Stark shift of chlorocyclopropane at 5 kV/cm

Treat chlorocyclopropane (SMILES ClC1CC1) as a rigid rotor with principal axes a, b and c, ignoring nuclear spin. Its calculated dipole (B3LYP/def2-SVPD) is 2.01 D along the a axis and 0.46 D along the c axis. With no angular momentum about the field, a state is a function of the field's direction n = (x, y, z) in the frame (a, b, c). In GHz, with its rounded rotational constants, a coupling of 0.5034 per D·kV/cm and L = −i n×∇ on the unit sphere,

H = 16.6 L_x² + 3.82 L_y² + 3.54 L_z² − 5.06x − 1.16z.

Bound its lowest eigenvalue E, and how well 5 kV/cm orients the dipole. All claims are about this model, not about experiment.

Bounds, including derived ones and any figure marked "at least", are rounded outwards (lower ones down, upper ones up), and the field term's minimum is rounded down. Gaps and percentages come from the printed bounds.

The field term alone gives E ≥ −5.19127. To use the kinetic energy, take Barta's bound E ≥ min Hψ/ψ with ψ = exp(k·n). The linear part of this local energy is (7.36k_x − 5.06)x + (20.42k_z − 1.16)z, when k_y = 0, and the rest is −16.6(n×k)_x² − 3.82(n×k)_y² − 3.54(n×k)_z². Cancelling the linear part, with k ≈ (0.688, 0, 0.0568), proves E ≥ −1.818. The better choice k = (0.55, 0, 0.052) has

Hψ/ψ ≈ −1.012x − 0.0982z − 0.0103x² + 0.2185xz − 1.1157y² − 1.1556z².

Add 1.168(x² + y² + z² − 1), which is zero, and complete the squares:

1.158(x + 0.09437z − 0.4371)² + 0.05226y² + 0.00214(z − 0.6205)² − 1.39.

Done in exact fractions, this gives E ≥ −1.390.

From above, k = (0.62, 0, 0.05) has |⟨n⟩| = coth 2|k| − 1/(2|k|) = 0.3773537, with |k| = 0.6220129, and energy (0.3773537/0.6220129)(3.68·0.62² + 10.21·0.05² − 5.06·0.62 − 1.16·0.05). Hence E ≤ −1.0647.

For a convergent ladder, keep the spherical harmonics up to J, and within the rest replace the field term by its minimum, about −5.19127. That lowers H and leaves only shell J + 1 coupled; higher shells lie above 3.54(J + 2)(J + 3) − 5.19127. At J = 0 the coupled levels solve E = −5.06²/[3(2.169 − E)] − 1.16²/[3(15.229 − E)], the rest of shell 1 lies at 14.949, and the bound is the least of all these.

J | lower | Ritz (upper) | gap/|E| | time
0 | −2.1 | 0 | 196% | 4 ms
1 | −1.081 | −1.037 | 4.1% | 6 ms
2 | −1.07118 | −1.07092 | 0.024% | 6 ms
3 | −1.0711466 | −1.0711461 | 4.7×10⁻⁵% | 7 ms
4 | −1.0711466 | −1.0711465 | 9.3×10⁻⁶% | 7 ms

So the exponentials miss E by 30% from below and 0.60% from above, and the ladder passes them at J = 1 and J = 2. Second-order perturbation theory, −(5.06²/7.36 + 1.16²/20.42)/3 = −1.182, is too low by at least 0.11. Harmonic libration about the field, with quanta 6.298 and 6.597, gives half their sum less 5.19127, or 1.256, too high by at least 2.3. Taken alone, the dipole along a gives [−1.0518, −1.0517] and the dipole along c gives [−0.021950, −0.021949]; their sum is too low by at least 0.0025.

E is concave in the field, and its slope against the relative field is −√(5.06² + 1.16²)⟨cos⟩, for the angle between dipole and field. At 4.95 and 5.05 kV/cm it is at least −1.05159 and −1.09085, against at most −1.07114 midway. So (−1.05159 + 1.07114)/0.01 ≤ √(5.06² + 1.16²)⟨cos⟩ ≤ (−1.07114 + 1.09085)/0.01, and for chlorocyclopropane ⟨cos⟩ lies in [0.3765, 0.3797]. The last Ritz state has ⟨n⟩ = (0.38, 0, 0.033), uncertified, for a dipole along (0.975, 0, 0.223). The next eigenvalue of this H, 7.36 above E without a field, lies in [7.931589, 7.931590] by the last row's matrices, which is 9.00273 to 9.00274 above it.

Gaps and ratios use the printed bounds unless stated. Intermediate decimals and uncertified values are each rounded from full precision. The comparisons with E use the table's best bounds, which are tighter than the worked exponentials'.